Quantum Max Cut on a triangle-free graph with 13 vertices and 18 edges, with weights

On 13 qubits, hᵢⱼ = (1 − SWAPᵢⱼ)/2 projects on a singlet. Bound the top eigenvalue λ of Σ w hᵢⱼ over the 18 edges:
w = 3 on 1–2, 2–3, 2–5, 2–6
w = 1 on 1–7, 3–4, 4–5, 4–11, 4–13, 6–7, 7–8, 7–10, 8–9, 8–13, 9–10, 10–11, 11–12, 12–13

Bounds are rounded outwards (lower ones down, upper ones up). Percentages come from the printed bounds, and the share of λ that the matching achieves is rounded down.

Any state's score bounds λ from below. A maximum cut, {1,3,5,6,8,10,11,13} | {2,4,7,9,12}, misses 8–13, 10–11, and scores 24/2 as a product state. Singlets on the matching 1–7, 2–6, 3–4, 8–9, 10–11, 12–13 leave 1/4 on the other edges, and score 8 + 18/4 = 12.5.

From above, a star of d edges has Σh ≤ (d+1)/2, so the positive parts of 2⟨h⟩ − 1 form a fractional matching. Its dual, yᵢ + yⱼ ≥ w with y = 3 on {2} and 1 on {4,7,8,10,12} (0 elsewhere), gives λ ≤ (26 + 8)/2 = 17.

Squares of Hermitian operators are nonnegative, and expand by h² = h and {hᵢⱼ, hᵢₖ} = (hᵢⱼ + hᵢₖ − hⱼₖ)/2. Images are under the 16 symmetries generated by (8 10)(11 13), (3 5) and (1 3)(4 7)(5 6)(8 11)(9 12)(10 13).
  (5 − 2(h₁,₂ + h₂,₃ + h₂,₅ + h₂,₆))² = 25 − 10(h₁,₂ + h₂,₃ + h₂,₅ + h₂,₆) − 2(h₁,₃ + h₁,₅ + h₁,₆ + h₃,₅ + h₃,₆ + h₅,₆), weight 270
  (10 − 5(h₁,₇ + h₆,₇) − 3(h₇,₈ + h₇,₁₀))² = 100 − 47.5(h₁,₇ + h₆,₇) − 31.5(h₇,₈ + h₇,₁₀) − 12.5h₁,₆ − 7.5(h₁,₈ + h₁,₁₀ + h₆,₈ + h₆,₁₀) − 4.5h₈,₁₀, weight 19, 2 images
  (3 − 2(h₈,₉ + h₉,₁₀))² = 9 − 6(h₈,₉ + h₉,₁₀) − 2h₈,₁₀, weight 75, 2 images
  (9 − 3h₄,₁₁ − 5(h₁₀,₁₁ + h₁₁,₁₂))² = 81 − 30h₄,₁₁ − 45(h₁₀,₁₁ + h₁₁,₁₂) − 7.5(h₄,₁₀ + h₄,₁₂) − 12.5h₁₀,₁₂, weight 10, 4 images
The weighted sum is ≥ 0, with constant 270×25 + 2×19×100 + 2×75×9 + 4×10×81 = 15140. Dropping non-edges, each coefficient of −h should reach 900w:
  1–2, 2–3, 2–5, 2–6: 270×10 = 2700
  1–7, 3–4, 4–5, 6–7: 19×47.5 = 902.5
  4–11, 4–13, 7–8, 7–10: 19×31.5 + 10×30 = 898.5, short by 1.5 each
  8–9, 9–10, 11–12, 12–13: 75×6 + 10×45 = 900
  8–13, 10–11: 2×10×45 = 900
Since h ≤ 1, λ ≤ (15140 + 6)/900 < 16.8289.

Diagonalization certifies 15.9226 ≤ λ ≤ 15.9227. Measured from the lower end, the stars are 6.8% off and these squares 5.7%. At level k of a hierarchy, a semidefinite program finds the best sum of squares of degree-k polynomials in Paulis or swaps:
  Pauli level 1 (23 moments): λ ≤ 24.7237, 55% off
  swap level 1 (387 moments, 0.1 s): λ ≤ 16.2337, 2.0% off
  Pauli level 2 (387 moments, 0.3 s): λ ≤ 16.0760, 0.96% off
  swap level 1 plus products of two edges (1061 moments, 2 s): λ ≤ 15.9566, 0.21% off

Uncertified ⟨h⟩ at swap level 1 (in brackets, the top eigenstate), for one edge of each symmetry class: 0.62 (0.61) on 1–2, 0.63 (0.68) on 1–7, 0.55 (0.43) on 4–11, 0.72 (0.70) on 8–9, 0.63 (0.67) on 8–13. The relaxation puts 7.530 on the 21 pairs within {4,8…13}, where a total spin ≥ 1/2 allows (7 − 1)(7 + 3)/8 = 7.5. That constraint with its symmetry images gives 16.2311, closing 1% of the gap.

Total spin 13/2 scores 0. For each lower total spin S, the top eigenvalue, and its bound from swap level 1 with ⟨hS²⟩ = S(S+1)⟨h⟩ imposed:
  S = 11/2, irrep [12,1], dimension 13 − 1 = 12: x/2 ≈ 7.626, where x⁴ − 24x³ + 154x² − 324x + 156 = 0; bound 7.626
  S = 9/2, irrep [11,2], dimension 78 − 13 = 65: 10.475; bound 10.646
  S = 7/2, irrep [10,3], dimension 286 − 78 = 208: 13.001; bound 13.263
  S = 5/2, irrep [9,4], dimension 715 − 286 = 429: 14.626; bound 15.009
  S = 3/2, irrep [8,5], dimension 1287 − 715 = 572: 15.750; bound 16.019
  S = 1/2, irrep [7,6], dimension 1716 − 1287 = 429: 15.923; bound 16.133
Only S = 1/2 and 3/2 have bounds reaching λ.

By the printed squares alone, the matching achieves 12.5/16.8289 ≥ 74.2% of λ.